Temple and Schur bounds for Mn₂Fe₂ as a triangle with a dangling site

Sites 1, 2 are Mn²⁺ (s = 5/2); sites 3, 4 are Fe³⁺ (s = 5/2). H = Σ J Sᵢ·Sⱼ over 4 bonds (model values, cm⁻¹):
J = 30 on 3–4
J = 11 on 1–3
J = 10 on 2–3
J = 4 on 1–2
Bound E(S), the lowest energy of total spin S, and find the ground state's spin.

Bounds are rounded outwards (lower ones down, upper ones up), and the squared elements w and the terms of Schur's sum are rounded up. Errors and differences come from the printed numbers.

With S(…) summing spins, H is H₀ = 4 S₁·S₂ + 11 S(1,2,4)·S₃ plus V = −S₂·S₃ + 19 S₃·S₄. If S(1,2) and S(1,2,4) have spins a and b, H₀ has Kambe's levels ε = 2 a(a+1) − 5.5 b(b+1) + 5.5 S(S+1) − 83.125. Piece by piece,
  −S₂·S₃ ≥ −(5/2)×(5/2) = −6.25
  19 S₃·S₄ ≥ −19×(5/2)×(5/2 + 1) = −166.25
So V ≥ −6.25 − 166.25 = −172.5.

By Weyl, a sector's nth level is at least its nth ε − 172.5; ρ is this bound for n = 2. Its first Kambe state has ⟨H⟩ = η ≥ E, where each bond of V adds J × projection factors × the dot product of the groups it joins. V's squared elements w to other states follow from 6j symbols, and only nonzero ones are listed. Temple gives E ≥ η − Σw/(ρ − η) if η < ρ. The Schur complement gives E ≥ L if L < ρ and Σ w/(ε − 172.5 − L) ≤ η − L.

S = 5, 21 multiplets: (a, b) = (5, 15/2) at ε = −208.75, (4, 13/2) at −146.25, (5, 13/2) at −126.25, (3, 11/2) at −90.75, …
  η = −208.75 − 1×(1/3)×(−85/4) + 19×(1/3)×(−85/4) = −336.25, and ρ = −318.75.
  To (4, 13/2) at −146.25: w < 2.381
  To (5, 13/2) at −126.25: w = (−1 − 2×19)²×50/63 < 1207.2
  Temple: E ≥ −336.25 − 1209.581/17.5 ≥ −405.37, worse than Weyl's −381.25.
  Schur: L = −357.03 works, as 2.381/38.28 + 1207.2/58.28 ≤ 0.0622 + 20.7138 = 20.776 ≤ 20.78.

S = 4, 24 multiplets: (a, b) = (4, 13/2) at ε = −201.25, (5, 13/2) at −181.25, (3, 11/2) at −145.75, (4, 11/2) at −129.75, …
  η = −201.25 − 1×(4/13)×(−75/4) + 19×(5/13)×(−75/4) = −332.5, and ρ = −353.75.
  To (5, 13/2) at −181.25: w < 0.6935
  To (3, 11/2) at −145.75: w < 3.989
  To (4, 11/2) at −129.75: w = (−1 − 2×19)²×350/507 = 1050
  To (5, 11/2) at −109.75: w < 0.005479
  Temple fails, as η ≥ ρ.
  Schur: L = −354.24 works, as 0.6935/0.49 + 3.989/35.99 + 1050/51.99 + 0.005479/71.99 ≤ 1.416 + 0.111 + 20.197 + 0.001 = 21.725 ≤ 21.74.

S = 3, 24 multiplets: (a, b) = (3, 11/2) at ε = −189.75, (4, 11/2) at −173.75, (5, 11/2) at −153.75, (2, 9/2) at −141.25, …
  η = −189.75 − 1×(3/11)×(−65/4) + 19×(5/11)×(−65/4) = −14329/44, between −325.66 and −325.659, and ρ = −346.25.
  To (4, 11/2) at −173.75: w < 1.866
  To (2, 9/2) at −141.25: w < 4.734
  To (3, 9/2) at −129.25: w = (−1 − 2×19)²×135/242 < 848.5
  To (4, 9/2) at −113.25: w < 0.01968
  Temple fails, as η ≥ ρ.
  Schur: L = −347.01 works, as 1.866/0.76 + 4.734/33.26 + 848.5/45.26 + 0.01968/61.26 ≤ 2.456 + 0.143 + 18.748 + 0.001 = 21.348 ≤ 21.35.

S = 2, 21 multiplets: (a, b) = (2, 9/2) at ε = −174.25, (3, 9/2) at −162.25, (4, 9/2) at −146.25, (1, 7/2) at −132.75, …
  η = −174.25 − 1×(2/9)×(−55/4) + 19×(5/9)×(−55/4) = −949/3, between −316.334 and −316.333, and ρ = −334.75.
  To (3, 9/2) at −162.25: w < 4.093
  To (1, 7/2) at −132.75: w < 4.445
  To (2, 7/2) at −124.75: w = (−1 − 2×19)²×125/324 < 586.9
  To (3, 7/2) at −112.75: w < 0.05953
  Temple fails, as η ≥ ρ.
  Schur: L = −335.77 works, as 4.093/1.02 + 4.445/30.52 + 586.9/38.52 + 0.05953/50.52 ≤ 4.013 + 0.146 + 15.237 + 0.002 = 19.398 ≤ 19.436.

Diagonalization certifies −345.2725 ≤ E(5) ≤ −345.2724. Errors from that upper end, relative to η − E ≈ −336.25 + 345.2724 = 9.0224, with Schur and Ritz keeping the lowest Kambe states exactly:
  Weyl: ≥ −381.25 (399%)
  Temple: ≥ −405.37 (666%)
  1 state: ≥ −357.03 (130%), ≤ −336.25 (100%)
  2 states: ≥ −357.01 (130%), ≤ −336.27 (99.8%)
  3 states: ≥ −346.47 (13%), ≤ −344.35 (10%)
  5 states: ≥ −346.46 (13%), ≤ −344.36 (10%)
  9 states: ≥ −345.348 (0.84%), ≤ −345.197 (0.84%)
  16 states: ≥ −345.2760 (0.040%), ≤ −345.2676 (0.053%)
Second-order perturbation theory, −336.25 − 2.381/62.5 − 1207.2/82.5 ≈ −350.92, is too low by 63% of η − E.

For other spins Weyl gives E(1) ≥ −327.25 from (1, 7/2), E(6) ≥ −315.25 from (5, 15/2), E(0) ≥ −303.75 from (0, 5/2), and no less for the rest. That leaves S = 3, 4 and 5 open. With every sector diagonalized, E(5) ≤ −345.2724 and any other spin has E ≥ −341.356, so 5 is lowest, by at least 3.9164 cm⁻¹.